Building a superpotential for the sech well, one function at a time

In the continuum in three dimensions, H = −∇² + V(r) (ħ = 1, mass ½), with V(r) = −8 sech(r). Bound the lowest level E with ℓ = 0 and with ℓ = 1 by factorizing H. Errors are relative to the binding energy.

Bounds are rounded outwards (lower ones down, upper ones up). Errors come from the printed numbers, unless stated otherwise.

For ℓ = 0 and any φ(r), let A = d/dr − 1/r + φ. On reduced radial functions H = A†A + L, where L = V + φ′ + 2φ/r − φ², so E ≥ inf L (Barta), as A†A ≥ 0. If the solution of Au = 0 has a finite norm and energy, it gives the upper bound ⟨L⟩. Maximizing inf L is a convex problem. Of 27 candidate terms, each step adds the one that does best and can be rounded and proved in interval arithmetic, with near ties going to the shorter formula. A few of the others, picked by rank, are compared with it, using unrounded and uncertified optima. The tables give each step's bounds, L at a few radii, and the time to round and prove the lower bound. Errors are measured from the middle of the node count's interval.

1. Alone, r/(4 + r²) leaves an error of 3.7%. Using r e^(−0.5r) instead would make it 2.0 times as large, and using r e^(−0.25r²) instead would make it 2.1 times as large. With φ = 6.2r/(4 + r²), L = 18.6/(4 + r²) − 8 sech(r) − 50.84r²/(4 + r²)² ≥ −3.5, tightest at r ≈ 0.98. Here u = r (4 + r²)^(−3.1).
2. Adding r e^(−0.2r) removes 95% of the error. That gain would be 96% as large with r/√(25 + r²), under 1% with 1/√r and under 1% with a constant. With φ = 3.6r/(4 + r²) + 0.698r e^(−0.2r), L = 2.094e^(−0.2r) − 0.1396r e^(−0.2r) − 0.487204r²e^(−0.4r) + 10.8/(4 + r²) − 5.0256r²e^(−0.2r)/(4 + r²) − 8 sech(r) − 20.16r²/(4 + r²)² ≥ −3.3813, tightest at r ≈ 0.82 and 1.8. Here u = r (4 + r²)^(−1.8) exp(17.45e^(−0.2r) + 3.49r e^(−0.2r)).
3. Adding r e^(−4r²) removes 80% of the error. That gain would be 78% as large with r/√(0.04 + r²), under 1% with 1/√r and under 1% with a constant. With φ = 3.57r/(4 + r²) + 0.703r e^(−0.2r) − 0.024r e^(−4r²), φ′ = −3.57(2 + r)(r − 2)/(4 + r²)² + 0.1406(5 − r)e^(−0.2r) + 0.024(8r² − 1)e^(−4r²) and L ≥ −3.3762, tightest at r ≈ 0.96 and 1.9.
4. Adding r/(0.04 + r²) removes 45% of the error. That gain would be 79% as large with r e^(−5r). With φ = 3.585r/(4 + r²) + 0.70018r e^(−0.2r) − 0.0194r e^(−4r²) − 0.00115r/(0.04 + r²), φ′ = −3.585(2 + r)(r − 2)/(4 + r²)² + 0.140036(5 − r)e^(−0.2r) + 0.0194(8r² − 1)e^(−4r²) + 0.02875(1 + 5r)(5r − 1)/(1 + 25r²)² and L ≥ −3.37563, tightest at r ≈ 0.42, 0.92 and 1.8.

A validated node count gives −3.37492349 < E < −3.37492348.
step | lower | error | upper | error | L(0.2) | L(0.56) | L(0.99) | L(1.6) | L(3) | time
1 | −3.5 | 3.7% | −3.351 | 0.71% | −3.36 | −3.44 | −3.50 | −3.29 | −2.07 | 20 ms
2 | −3.3813 | 0.19% | −3.374907 | 0.00049% | −3.2995 | −3.3736 | −3.3803 | −3.3802 | −3.3482 | 50 ms
3 | −3.3762 | 0.038% | −3.3749212 | 0.000068% | −3.3594 | −3.3754 | −3.3761 | −3.3755 | −3.3506 | 0.1 s
4 | −3.37563 | 0.021% | −3.3749207 | 0.000083% | −3.37339 | −3.37517 | −3.37554 | −3.37528 | −3.3464 | 0.2 s

Refitting without one term multiplies the final unrounded error by 570 (r/(4 + r²)), 170 (r e^(−0.2r)), 5.4 (r e^(−4r²)) and 1.7 (r/(0.04 + r²)). At step 3 the dual optimum (uncertified), the lowest-energy distribution that these terms can't rule out, puts probabilities 0.208, 0.570 and 0.222 at r ≈ 0.433, 0.970 and 1.86. Its ⟨r⟩ ≈ 1.06 and ⟨V⟩ ≈ −5.08 compare with the true 1.06 and −5.08.

For ℓ = 1, L = V + φ′ + 4φ/r − φ².

1. Alone, r/(4 + r²) leaves an error of 12%. Using r e^(−0.5r) instead would make it 1.2 times as large, and using r/√(0.25 + r²) instead would make it 3.4 times as large. With φ = 5.7r/(4 + r²), L = 28.5/(4 + r²) − 8 sech(r) − 43.89r²/(4 + r²)² ≥ −1.38, tightest at r ≈ 1.6. Here u = r² (4 + r²)^(−2.85).
2. Adding r e^(−0.2r) removes 98% of the error. That gain would be 89% as large with r/√(25 + r²). With φ = 3.77r/(4 + r²) + 0.4397r e^(−0.2r), L = 2.1985e^(−0.2r) − 0.08794r e^(−0.2r) − 0.19333609r²e^(−0.4r) + 18.85/(4 + r²) − 3.315338r²e^(−0.2r)/(4 + r²) − 8 sech(r) − 21.7529r²/(4 + r²)² ≥ −1.2326, tightest at r ≈ 0.70 and 2.0. Here u = r² (4 + r²)^(−1.885) exp(10.9925e^(−0.2r) + 2.1985r e^(−0.2r)).
3. Adding r e^(−r²) removes 74% of the error. That gain would be 94% as large with r/√(1 + r²). With φ = 3.713r/(4 + r²) + 0.4507r e^(−0.2r) + 0.0094r e^(−r²), φ′ = −3.713(2 + r)(r − 2)/(4 + r²)² + 0.09014(5 − r)e^(−0.2r) + 0.0094(1 − 2r²)e^(−r²) and L ≥ −1.23026, tightest at r ≈ 1.0 and 2.1.

A validated node count gives −1.22943879 < E < −1.22943877.
step | lower | error | upper | error | L(0.5) | L(1) | L(1.6) | L(2.4) | L(4) | time
1 | −1.38 | 12% | −1.201 | 2.3% | −1.00 | −1.24 | −1.37 | −1.17 | −0.62 | 20 ms
2 | −1.2326 | 0.26% | −1.229422 | 0.0014% | −1.2269 | −1.2290 | −1.2306 | −1.2309 | −1.2071 | 60 ms
3 | −1.23026 | 0.067% | −1.2294321 | 0.00054% | −1.2131 | −1.23025 | −1.23008 | −1.23023 | −1.22191 | 0.1 s

These factorizations alone put the excitation energy between 2.1446 and 2.1462.